Five neutrons in the 0j15/2 shell with an attraction in J = 10 pairs alone: bounds on the lowest I = 33/2 level

Five neutrons occupy one j = 15/2 orbit, a finite basis of 16 states. In MeV,
H = −n₁₀,
where n_J counts the pairs of angular momentum J = 0, 2, …, 14. The lowest level thus has as many J = 10 pairs as its quantum numbers permit. Bound E, the lowest of the seven levels with total spin I = 33/2.

Bounds are rounded outwards (lower ones down, upper ones up), and the certificate's collected terms down. Gaps and percentages come from the printed numbers.

⟨H⟩ depends only on the mean n_J ≥ 0, so minimizing it under any conditions that every state obeys bounds E from below. There are 5·4/2 = 10 pairs, so E ≥ 10·(−1) = −10. Written as a sum over pairs, I² fixes X = 6 n₂ + 20 n₄ + 42 n₆ + 72 n₈ + 110 n₁₀ + 156 n₁₂ + 210 n₁₄ at I(I + 1) + 5·3·j(j + 1) = 1155/4 + 3825/4 = 1245. These sum rules give −8.55, at n₁₀ = 171/20 and n₁₄ = 29/20.

The square of the rank-k multipole operator (k = 2, …, 15) can't be negative. Recoupled into pairs, it is G_k = 5 + 2 Σ R_k(J) n_J ≥ 0, with R_k(J) = −16{15/2 15/2 J; 15/2 15/2 k} (a 6j symbol). With v particles unpaired (the seniority), the quasi-spin Casimir gives n₀ = (5 − v)(13 − v)/32. The levels divide into 1 with v = 3 and 6 with v = 5, so n₀ ≤ 5/8.

Of these 15 inequalities the minimum violates four. Each step imposes the violated one that raises the bound most. Bounds come from the unrounded minima.
1. G₂ = 5 + (3570 n₀ + 3074 n₂ + 2010 n₄ + 602 n₆ − 798 n₈ − 1710 n₁₀ − 1526 n₁₂ + 490 n₁₄)/1785 is −2.79 there. Imposing G₂ ≥ 0 gives E ≥ −7.20, at n₀ ≈ 0.647, n₁₀ ≈ 7.19 and n₁₄ ≈ 2.16. In its place, G₆ (which was −0.82) would give −8.04, G₁₀ (which was −0.67) would give −8.14 and G₁₁ (which was −0.38) would give −8.22.
2. G₅ = 5 − (25194 n₀ + 9386 n₂ − 8758 n₄ − 7462 n₆ + 6738 n₈ + 4914 n₁₀ − 9438 n₁₂ + 11154 n₁₄)/12597 is −1.01 there. Imposing G₅ ≥ 0 gives E ≥ −7.07, at n₂ ≈ 0.5651, n₄ ≈ 0.1735, n₁₀ ≈ 7.068 and n₁₄ ≈ 2.194. In its place, G₁₁ (which was −0.82) would give −7.16 and n₀ ≤ 5/8 would give −7.19.
3. G₆ = 5 + (125970 n₀ + 21242 n₂ − 55590 n₄ + 4802 n₆ + 39882 n₈ − 36270 n₁₀ + 16354 n₁₂ − 38870 n₁₄)/62985 is −0.39 there. Imposing G₆ ≥ 0 gives E ≥ −6.99, at n₀ ≈ 0.351, n₄ ≈ 0.412, n₁₀ ≈ 6.98, n₁₂ ≈ 0.0827 and n₁₄ ≈ 2.17. In its place, G₁₀ (which was −0.12) would give −7.07.
4. G₁₁ ≈ 5 − 2 n₀ + 1.0073 n₂ − 0.7545 n₄ + 0.5643 n₆ − 0.1978 n₈ − 0.6286 n₁₀ − 0.1167 n₁₂ − 0.0035 n₁₄ is −0.42 there. Imposing G₁₁ ≥ 0 gives E ≥ −6.98, at n₀ ≈ 0.268, n₂ ≈ 0.176, n₄ ≈ 0.310, n₁₀ ≈ 6.98, n₁₂ ≈ 0.110 and n₁₄ ≈ 2.16.
Now all 15 hold. For a certificate, subtract the conditions with rounded multipliers, collect terms, and give all 10 pairs the lowest coefficient:
H ≥ H − 0.5393 G₂ − 0.4107 G₅ − 0.264 G₆ − 0.01358 G₁₁ − 0.005412 (X − 1245)
≥ 0.6000 − 0.7581 n₀ − 0.7580 n₂ − 0.7579 n₄ − 0.6803 n₆ − 0.0934 n₈ − 0.7580 n₁₀ − 0.7579 n₁₂ − 0.7580 n₁₄
≥ 0.6000 − 10·0.7581 ≥ −6.99. The unrounded certificate, which isn't printed, proves the stronger −6.98.
Leaving out one group at a time, the linear program falls to −8.22 without the even-rank G_k and to −7.19 without the odd-rank G_k, and can spare seniority.

Trial states in this sector bound E from above. The one of seniority 3, with n_J ≈ 0.63, 0.14, 0.75, 0.92, 0.76, 1.38, 2.87, 2.55, gives E ≤ −1.38. One of greatest G₂, with n_J ≈ 0.13, 0.57, 1.31, 1.37, 0.53, 0.66, 1.72, 3.71, gives E ≤ −0.66. The best I = 33/2 vector in 37 determinants (20 ms), with n_J ≈ 0.01, 0.14, 0.50, 1.08, 1.11, 2.83, 2.07, 2.26, gives E ≤ −2.82. The best vector's excess of 4.17 MeV over −6.99 comes from the certificate's terms (multiplier times value in the unrounded state), led by 0.4107·3.72 for G₅ (37%), 0.5393·1.84 for G₂ (24%), 0.264·2.92 for G₆ (18%), 0.6647·1.11 for n₈ (18%) and 0.0778·1.08 for n₆ (2%).

For O of the form a†a†a† (T1) or a†a†a (T2), the three-body terms of O†O + OO† ≥ 0 cancel, which leaves 40 matrix conditions on the n_J, of size ≤ 8. Step 4 violates 14, above all T2 at rank 7/2. That one implies −93 n₀ + 75 n₂ + n₄ + 142 n₆ + 23 n₈ − 26 n₁₀ + 53 n₁₂ − 17 n₁₄ ≥ 0, where step 4 has −224, and this cut alone gives −6.20. With all 40, a minimum (uncertified) has n_J ≈ 0.26, 0.15, 0.01, 0.90, 0.72, 4.63, 1.01, 2.32.
conditions | E ≥ | gap | time
sum rules | −8.55 | 536% | <1 ms
linear program | −6.98 | 389% | 2 ms
+ T1 | −6.98 | 389% | 30 ms
+ T2 | −4.63 | 169% | 80 ms
Gaps to the upper bound are shares of the 1.07 MeV of binding below −1.75, the mean energy of all states. So −4.63 ≤ E ≤ −2.82 MeV, with the lower bound from the T2 row, whose own certificate isn't printed.

Nearby spins have these numbers of levels, two lower bounds and upper bound.
I | levels | linear program | + T1, T2 | E ≤
25/2 | 11 | −7.54 | −5.13 | −3.10
27/2 | 11 | −7.43 | −5.02 | −3.48
29/2 | 9 | −7.32 | −4.91 | −3.62
31/2 | 9 | −7.16 | −4.78 | −3.30
33/2 | 7 | −6.98 | −4.63 | −2.82
35/2 | 7 | −6.79 | −4.48 | −3.01
37/2 | 5 | −6.50 | −4.13 | −3.20
39/2 | 5 | −6.38 | −4.12 | −2.84
A further trial vector, of unrestricted spin, puts the ground state at or below −4.58. Run on all 27 possible spins, listed or not, the linear program leaves I ≤ 49/2 for it, the least bound among the rest being −4.07 at I = 51/2. Adding T1 and T2 leaves I ≤ 33/2, the least bound among the rest being −4.48 at I = 35/2.